He⁺ at the tip of a cone, m = 2: a lower bound from the local energy, built term by term

An electron moves at distance r from a nucleus of charge 2 fixed at the origin. A hard wall confines it to z ≥ 0.5r. E is the lowest level with angular momentum 2 about the z axis. In atomic units
  H = −∇²/2 + V, with V = −2/r.
A large variational calculation gives E ≈ −0.0651138 (computed), and the continuum for this symmetry starts at 0. The task is to prove a lower bound without a basis set.

The configurations are |z| ≤ r with z ≥ 0.5r. The lowest state is unique and has no nodes beyond those that its symmetry forces, so it is χ times a function of r and z, where χ = (x + iy)². As ∇²χ = 0, ∇²(χf) = χΔf, where Δf = ∇²f + 2∇χ·∇f/χ. Then
  |∇r|² = 1, |∇z|² = 1, ∇r·∇z = z/r, Δr = 6/r, Δz = 0.

The local energy of φ = χ exp(−S) is
  W = Hφ/φ = V + ΔS/2 − |∇S|²/2.
For any state ψ of this form, integration by parts gives ⟨ψ|H − W|ψ⟩ = ∫|∇ψ − ψ∇φ/φ|²/2 ≥ 0, so E ≥ inf W (Barta's inequality). Here S must be finite inside the region. It may have cusps, but no kink across a surface, which would add a delta function to W. W is concave in the coefficients of S, so optimizing them is a convex problem with one constraint for each configuration, and only a few constraints are active. Adding a multiple of f to S changes W at the rate Δf/2 − ∇S·∇f. It can raise the best bound by at most its coefficient times the sum of these rates, weighted by the active constraints' Lagrange multipliers. Limits are for ε → 0⁺. Where W diverges, the constraint is that its leading coefficient is not negative, and the rates are those of that coefficient. The rates use the printed coefficients. Multipliers and optimized values are only computed. The multipliers add up to 1, apart from those where W diverges, and negligible ones are left out. “Proved” means that W ≥ the bound, with its denominators cleared, was verified rigorously for all configurations by Bernstein subdivision. Proved bounds are rounded down, and the gaps and their percentages come from the bounds and E as printed.

Start with S = αr + β ln(r) + γ ln(z − 0.5r), for which
  W = 5β/(2r²) + (3α − 2)/r − 3γ/(2r(z − 0.5r)) − (4γ² + 5γ)/(8(z − 0.5r)²) + γz/(2r(z − 0.5r)²) − (β/r + α − 0.5γ/(z − 0.5r))²/2 − γz(β/r + α − 0.5γ/(z − 0.5r))/(r(z − 0.5r)).
With γ = −1, β = −0.7 and α = 0.41, E ≥ −0.089 is proved, which leaves a gap of 0.024 to the computed E.
At the optimum, the active constraints are:
  (1) r = 14.4, z = 14.4 (along +z): multiplier 0.69
  (2) r = 8.2, z = 8.2 (along +z): multiplier 0.28
  (3) r = 5.2, z = 5.2 (along +z): multiplier 0.03
  (4) r = 50, z = 25 + ε (at the wall, at 60° to +z): ε²W → −3γ²/8 − 3γ/8, multiplier 0.14
Constraint (1) lies on z = r, where
  W = (5β − 7γ)/(2r²) + (3α − 2)/r − (β/r + γ/r + α)²/2.

Each new term comes from a scan of simple ones, with constants sized from the variational wave function. Every candidate in turn is added, with all the coefficients roughly optimized, and one is picked by how much of the gap it closes, with a penalty for a long Δf. The other candidates shown are sampled afterwards, favouring those that gain, but leaving out any that beat it or nearly tie. Pairs of the candidates shown are tried too, though some may be skipped. A pair is kept only if it looks clearly better than those tried that include the term picked and have no tiny coefficient. The search also tries dropping a term that it added earlier, or changing any constant in it. These tries are reported only when they are adopted.

Round 1. About 40 candidates are tried for a term δf, including these:
  f = z²/(100 + r²), Δf = 2/(100 + r²) − 22z²/(100 + r²)² + 8r²z²/(100 + r²)³.
  f = ln(2r − z), Δf = 12/(r(2r − z)) − 5/(2r − z)² + 4z/(r(2r − z)²).
  f = r/(r + z), Δf = 2(r + 2z)/(r(r + z)²).
  f = z/(5 + r), Δf = 2z/(5 + r)³ − 8z/(r(5 + r)²).
  f = 1/(30 + r + z), Δf = −6/(r(30 + r + z)²) + 4/(30 + r + z)³ + 4z/(r(30 + r + z)³).
With all the coefficients optimized again:
  f | rates at (1), (2), (3), (4) | weighted sum | best δ | bound
  z²/(100 + r²) | −0.024, −0.028, −0.014, 0 | −0.025 | −1.3 | −0.0705
  ln(2r − z) | 0.0063, 0.057, 0.19, 0 | 0.026 | 1.6 | −0.0678
  r/(r + z) | 0.0036, 0.011, 0.028, 0 | 0.0064 | 4.9 | −0.0656
  z/(5 + r) | −0.013, −0.025, −0.038, 0 | −0.017 | −1.8 | −0.0678
  1/(30 + r + z) | 0.00013, 0.000058, −0.00019, 0 | 0.00010 | 300 | −0.0674
Keep r/(r + z), so that S = αr + β ln(r) + γ ln(z − 0.5r) + δr/(r + z).
With δ = 4.85, γ = −0.974, β = −1.547 and α = 0.3622, E ≥ −0.06562 is proved, which leaves a gap of 0.00051.
At the optimum, the active constraints are:
  (1) r = 14.4, z = 14.4 (along +z): multiplier 0.51
  (2) r = 15.3, z = 9.7 (at 51° to +z): multiplier 0.43
  (3) r = 1/ε, z = 1/ε (far away, along +z): W → −α²/2, multiplier 0.05
  (4) r = 5, z = 5 (along +z): multiplier 0.01

Round 2. About 35 candidates are tried for a term ηf, including these:
  f = z³/r², Δf = 6z/r² − 18z³/r⁴.
  f = ln(10 + r + z), Δf = 6/(r(10 + r + z)) − 2/(10 + r + z)² − 2z/(r(10 + r + z)²).
  f = z⁴/r⁴, Δf = 12z²/r⁴ − 36z⁴/r⁶.
  f = z³/r³, Δf = 6z/r³ − 24z³/r⁵.
  f = z³/(5 + r)³, Δf = 6z/(5 + r)³ − 36z³/(r(5 + r)⁴) + 12z³/(5 + r)⁵.
With all the coefficients optimized again:
  f | rates at (1), (2), (3), (4) | weighted sum | best η | bound
  z³/r² | −0.60, 0.35, −0.36, −1.1 | −0.18 | −0.0028 | −0.06551
  ln(10 + r + z) | −0.0056, 0.0052, 0, 0.039 | −0.00023 | no gain (meaning under about 1% of what is left to gain)
  z⁴/r⁴ | −0.058, 0.022, 0, −0.48 | −0.025 | −0.024 | −0.06513
  z³/r³ | −0.043, 0.023, 0, −0.36 | −0.016 | −0.033 | −0.06512
  z³/(5 + r)³ | −0.018, 0.0097, 0, −0.017 | −0.0052 | −0.088 | −0.06544
Keep z³/r³, so that S = αr + β ln(r) + γ ln(z − 0.5r) + δr/(r + z) + ηz³/r³.
With η = −0.033, δ = 4.4001, γ = −1, β = −1.5416 and α = 0.360895, E ≥ −0.0651248 is proved, which leaves a gap of 0.000011.

In all, S = 0.360895r − 1.5416 ln(r) − ln(z − 0.5r) + 4.4001r/(r + z) − 0.033z³/r³
gives E ≥ −0.0651248. The gap is 0.046% of the first one, and 0.017% of the binding energy.